A Robin wall in a quartic potential

(a) A particle on x > 0, with ψ′(0) = −(1/2)ψ(0), has H = −d²/dx² + V with V = 9x⁴ − 9x² − x/2 (ħ²/2m = 1). Enclose its lowest energy E₀.
(b) A particle on x > 0, with ψ′(0) = −2ψ(0), has H = −d²/dx² + V with V = 9x⁴ − 9x² − x/2 (ħ²/2m = 1). Enclose its lowest energy E₀.
(c) A particle on x > 0, with ψ′(0) = −3ψ(0), has H = −d²/dx² + V with V = 9x⁴ − 9x² − x/2 (ħ²/2m = 1). Enclose its lowest energy E₀.

Bounds are rounded outwards (lower ones down, upper ones up). Gaps and percentages come from the rounded numbers as printed.

(a) The energy is ∫(ψ′² + Vψ²) − (1/2)ψ(0)². Completing the square with any W gives ∫((ψ′ + Wψ)² + Uψ²), with U = V + W′ − W², plus a boundary term. The boundary term is (W(0) − 1/2)ψ(0)², so W(0) = 1/2 gives E₀ ≥ inf U.

For W = 1/2, U = 9x⁴ − 9x² − x/2 − 1/4, and
  U + 3 = 9x⁴ − 9x² − x/2 + 11/4 = x(x − 3/4)²(9x + 27/2) + (99/16)(x − 2/3)² + 5x/32 ≥ 0
so E₀ ≥ −3.

With W = 1/2 + ax + bx², inf U is largest near a = −0.961 and b = 2.51. For W = 1/2 − x + 5x²/2, U = 9x⁴ − 9x² − x/2 + 5x − 1 − (25x⁴/4 − 5x³ + 7x²/2 − x + 1/4), and
  U + 5/4 = 11x⁴/4 + 5x³ − 25x²/2 + 11x/2 = (11/4)x²(x − 2/3)² + (26/3)x(x − 19/24)² + 59x/864 ≥ 0
so E₀ ≥ −5/4 = −1.25.

Upper bound. In this form of the energy a trial state needs no condition at 0. Take ψ = (1 + 4x)φ with φ = e^(−3x), so that ψ′/φ = 1 − 12x. Averaging over the normalized φ², ⟨xⁿ⁺¹⟩/⟨xⁿ⟩ = (n + 1)/6, so ⟨x⟩ = 1/6, ⟨x²⟩ = 1/18, ⟨x³⟩ = 1/36, ⟨x⁴⟩ = 1/54, ⟨x⁵⟩ = 5/324 and ⟨x⁶⟩ = 5/324. Then
  norm = ⟨16x² + 8x + 1⟩ = 8/9 + 4/3 + 1 = 29/9
  kinetic = ⟨144x² − 24x + 1⟩ = 8 − 4 + 1 = 5
  potential = ⟨144x⁶ + 72x⁵ − 135x⁴ − 80x³ − 13x² − x/2⟩ = 20/9 + 10/9 − 5/2 − 20/9 − 13/18 − 1/12 = −79/36
Also ψ(0)²/∫φ² = 6, so E₀ ≤ (5 − 79/36 − 3)/(29/9) = −7/116 < −0.06.

Take ψ = (1 + 8x/3 + 12x²)φ with φ = e^(−4x), so that ψ′/φ = −48x² + 40x/3 − 4/3. Averaging over the normalized φ², ⟨xⁿ⁺¹⟩/⟨xⁿ⟩ = (n + 1)/8, so ⟨x⟩ = 1/8, ⟨x²⟩ = 1/32, ⟨x³⟩ = 3/256, ⟨x⁴⟩ = 3/512, ⟨x⁵⟩ = 15/4096, ⟨x⁶⟩ = 45/16384, ⟨x⁷⟩ = 315/131072 and ⟨x⁸⟩ = 315/131072. Then
  norm = ⟨144x⁴ + 64x³ + 280x²/9 + 16x/3 + 1⟩ = 27/32 + 3/4 + 35/36 + 2/3 + 1 = 1219/288
  kinetic = ⟨2304x⁴ − 1280x³ + 2752x²/9 − 320x/9 + 16/9⟩ = 27/2 − 15 + 86/9 − 40/9 + 16/9 = 97/18
  potential = ⟨1296x⁸ + 576x⁷ − 1016x⁶ − 600x⁵ − 303x⁴ − 572x³/9 − 35x²/3 − x/2⟩ = 25515/8192 + 2835/2048 − 5715/2048 − 1125/512 − 909/512 − 143/192 − 35/96 − 1/16 = −28149/8192
Also ψ(0)²/∫φ² = 8, so E₀ ≤ (97/18 − 28149/8192 − 4)/(1219/288) < −0.48.

So −1.25 ≤ E₀ ≤ −0.48, a gap of 36% of the height above the sum of min V and the bare contact level (2.12). Numerically (uncertified) E₀ ≈ −0.734. On the same scale the lower bounds −3.00 and −1.25 miss it by 107% and 24%, and the upper bounds −0.06 and −0.48 by 32% and 12%.

(b) The energy is ∫(ψ′² + Vψ²) − 2ψ(0)². The boundary term is (W(0) − 2)ψ(0)², so W(0) = 2 gives E₀ ≥ inf U.

For W = 2, U = 9x⁴ − 9x² − x/2 − 4, and
  U + 27/4 = 9x⁴ − 9x² − x/2 + 11/4 = x(x − 3/4)²(9x + 27/2) + (99/16)(x − 2/3)² + 5x/32 ≥ 0
so E₀ ≥ −27/4 = −6.75.

With W = 2 + ax, inf U is largest near a = −1.21. For W = 2 − 5x/4, U = 9x⁴ − 9x² − x/2 − 5/4 − (25x²/16 − 5x + 4), and
  U + 21/4 = 9x⁴ − 169x²/16 + 9x/2 = x(x − 2/3)²(9x + 4) + 8x(x − 7/12)² + 5x²/48 ≥ 0
so E₀ ≥ −21/4 = −5.25.

Upper bound. Take ψ = (1 + x)φ with φ = e^(−3x), so that ψ′/φ = −3x − 2. Averaging over the normalized φ², ⟨xⁿ⁺¹⟩/⟨xⁿ⟩ = (n + 1)/6, so ⟨x⟩ = 1/6, ⟨x²⟩ = 1/18, ⟨x³⟩ = 1/36, ⟨x⁵⟩ = 5/324 and ⟨x⁶⟩ = 5/324. Then
  norm = ⟨x² + 2x + 1⟩ = 1/18 + 1/3 + 1 = 25/18
  kinetic = ⟨9x² + 12x + 4⟩ = 1/2 + 2 + 4 = 13/2
  potential = ⟨9x⁶ + 18x⁵ − 37x³/2 − 10x² − x/2⟩ = 5/36 + 5/18 − 37/72 − 5/9 − 1/12 = −53/72
Also ψ(0)²/∫φ² = 6, so E₀ ≤ (13/2 − 53/72 − 12)/(25/18) = −449/100 = −4.49.

So −5.25 ≤ E₀ ≤ −4.49, a gap of 38% of the height above the sum of min V and the bare contact level (1.98). Numerically (uncertified) E₀ ≈ −4.628. On the same scale the lower bounds −6.75 and −5.25 miss it by 107% and 31%, and the upper by 7.0%.

(c) The energy is ∫(ψ′² + Vψ²) − 3ψ(0)². The boundary term is (W(0) − 3)ψ(0)², so W(0) = 3 gives E₀ ≥ inf U.

For W = 3, U = 9x⁴ − 9x² − x/2 − 9, and
  U + 47/4 = 9x⁴ − 9x² − x/2 + 11/4 = x(x − 3/4)²(9x + 27/2) + (99/16)(x − 2/3)² + 5x/32 ≥ 0
so E₀ ≥ −47/4 = −11.75.

With W = 3 + ax, inf U is largest near a = −0.710. For W = 3 − 3x/4, U = 9x⁴ − 9x² − x/2 − 3/4 − (9x²/16 − 9x/2 + 9), and
  U + 39/4 = 9x⁴ − 153x²/16 + 4x = 9x²(x − 1/2)² + 9x(x − 2/3)² + 3x²/16 ≥ 0
so E₀ ≥ −39/4 = −9.75.

With W = 3 + ax + bx², inf U is largest near a = −0.583 and b = −1.17. For W = 3 − 3x/5 − 4x²/5, U = 9x⁴ − 9x² − x/2 − 8x/5 − 3/5 − (16x⁴/25 + 24x³/25 − 111x²/25 − 18x/5 + 9), and
  U + 48/5 = 209x⁴/25 − 24x³/25 − 114x²/25 + 3x/2 = x(x − 1/2)²(209x/25 + 71/40) + (45/8)x(x − 13/30)² ≥ 0
so E₀ ≥ −48/5 = −9.6.

Upper bound. Take ψ = φ = e^(−3x), so that ψ′/φ = −3. Averaging over the normalized φ², ⟨xⁿ⁺¹⟩/⟨xⁿ⟩ = (n + 1)/6, so ⟨x⟩ = 1/6, ⟨x²⟩ = 1/18 and ⟨x⁴⟩ = 1/54. Then
  kinetic = 9
  potential = ⟨9x⁴ − 9x² − x/2⟩ = 1/6 − 1/2 − 1/12 = −5/12
Also ψ(0)²/∫φ² = 6, so E₀ ≤ (9 − 5/12 − 18) = −113/12 < −9.416.

So −9.600 ≤ E₀ ≤ −9.416, a gap of 8.5% of the height above the sum of min V and the bare contact level (2.17). Numerically (uncertified) E₀ ≈ −9.4388. On the same scale the lower bounds −11.750, −9.750 and −9.600 miss it by 107%, 14% and 7.4%, and the upper by 1.1%.